Closed-form bounds for a C₁₃H₁₃ radical with one hexagon in the Hubbard model

The molecule is C₁₃H₁₃, with the SMILES [CH2]C(=C)c1cc(C=C)cc(C=C)c1. Its 13 carbons, numbered in that order, have one π orbital each, and the 13 bonds are 1–2–3, 4–5–6–7–8, 9–10–11–12, 2–4, 4–13, 6–9 and 10–13. The Hamiltonian is H = −t Σ hᵢⱼ + U Σ nᵢ↑nᵢ↓, where hᵢⱼ = Σσ (c†ᵢσ cⱼσ + h.c.) hops along a bond. Here t = 1 and U = 6, so energies are in units of t.

We bracket E₀, the lowest energy of this finite lattice model with 13 π electrons, from the bond graph and its spectrum. Working figures are rounded, while bounds come from interval arithmetic.

Bounds are rounded outwards (lower ones down, upper ones up), and working figures to the nearest. Gaps and percentages come from the printed bounds, and a percentage after “at least” is rounded down.

The graph is bipartite, with the seven atoms 1, 3, 4, 6, 8, 10 and 12 on one sublattice and six on the other, so by Lieb's theorem the ground state has spin 1/2. Its adjacency matrix A has one zero eigenvalue, and the others are ±x, where y = x² solves y⁶ − 13y⁵ + 61y⁴ − 129y³ + 125y² − 53y + 8 = 0. So x = 2.3155, 1.7797, 1.6180, 1, 0.6864 and 0.6180. Dropping the repulsion gives E₀ ≥ −2Σx ≥ −16.036.

At half filling the repulsion equals 3Σ(nᵢ − 1)². Give each atom all of its repulsion and half of each hop. Its d neighbours act as one orbital with hopping √d/2, so that star's lowest energy is 1.5 − √(2.25 + d). With four of degree 1, five of degree 2 and four of degree 3, E₀ ≥ −4×0.3028 − 5×0.5616 − 4×0.7913 = −7.1844.

Langer and Mattis's bound splits H − 19.5 by spin, into two copies of Tσ + 1.5Σsᵢ(nᵢσ − ½), where Tσ is one spin's hopping and sᵢ = 2nᵢ,−σ − 1 = ±1 is conserved. With s the diagonal matrix of those signs, each is at least −½tr√(A² + 2.25 − 1.5(As + sA)). Changing sign on one sublattice reverses only the last term, so by concavity it can be dropped:
E₀ ≥ 19.5 − tr√(A² + 2.25) ≈ 19.5 − 2(2.7589 + 2.3275 + 2.2063 + 1.8028 + 1.6496 + 1.6223) − 1.5 = −6.7348, and the certified bound is E₀ ≥ −6.735.

For upper bounds, let the two spins fill the negative levels of −A with opposite staggered potentials ±Δ. At Δ = 2.7, with ω = √(x² + Δ²), each eigenvalue ±x contributes −x²/ω to the hopping energy and Δ/ω to the total staggered moment.

x | eigenvalues | ω | x²/ω | Δ/ω
2.3155 | 2 | 3.557 | 1.507 | 0.759
1.7797 | 2 | 3.234 | 0.979 | 0.835
1.6180 | 2 | 3.148 | 0.832 | 0.858
1.0000 | 2 | 2.879 | 0.347 | 0.938
0.6864 | 2 | 2.786 | 0.169 | 0.969
0.6180 | 2 | 2.770 | 0.138 | 0.975
0.0000 | 1 | 2.700 | 0.000 | 1.000

The hopping energy is −7.944, and the moment per atom is m = 0.8975. Each atom's double occupancy is (1 − mᵢ²)/4, and uneven moments only lower the total, so this spin-density wave's repulsion is at most 19.5(1 − m²) ≈ 3.793, and E₀ ≤ −4.151. A self-consistent unrestricted determinant reaches −4.180, with |n↑ − n↓| = 0.95 (1, 3), 0.94 (8, 12), 0.89 (5, 7, 9, 11, 13) and 0.84 (2, 4, 6, 10) on the atoms in brackets.

A product of singlets puts the six-electron ground state on the hexagon {4, 5, 6, 9, 10, 13} (at most −2.6485) and the two-electron one on 2–3, 7–8 and 11–12 (3 − √13 = −0.6056 each), and leaves one electron on atom 1. The other four bonds average to zero, so E₀ ≤ −4.465.

With the product of singlets, −6.735 ≤ E₀ ≤ −4.465, a gap of 51% of that state's binding energy from separate atoms. A matrix-product state of bond dimension 200 reaches −5.407, so at least 41% of that gap is on the upper side. Redoing the closed-form constructions at other U gives:

U | E₀ ≥ | ≤ spin-density wave | ≤ product of singlets | gap to the best of these
0.5 | −14.624 | −14.419 | −12.571 | 1.4%
1 | −13.383 | −12.818 | −11.285 | 4.4%
2 | −11.347 | −9.756 | −9.117 | 16%
4 | −8.537 | −5.933 | −6.153 | 39%
8 | −5.507 | −3.170 | −3.464 | 59%
16 | −3.088 | −1.614 | −1.798 | 72%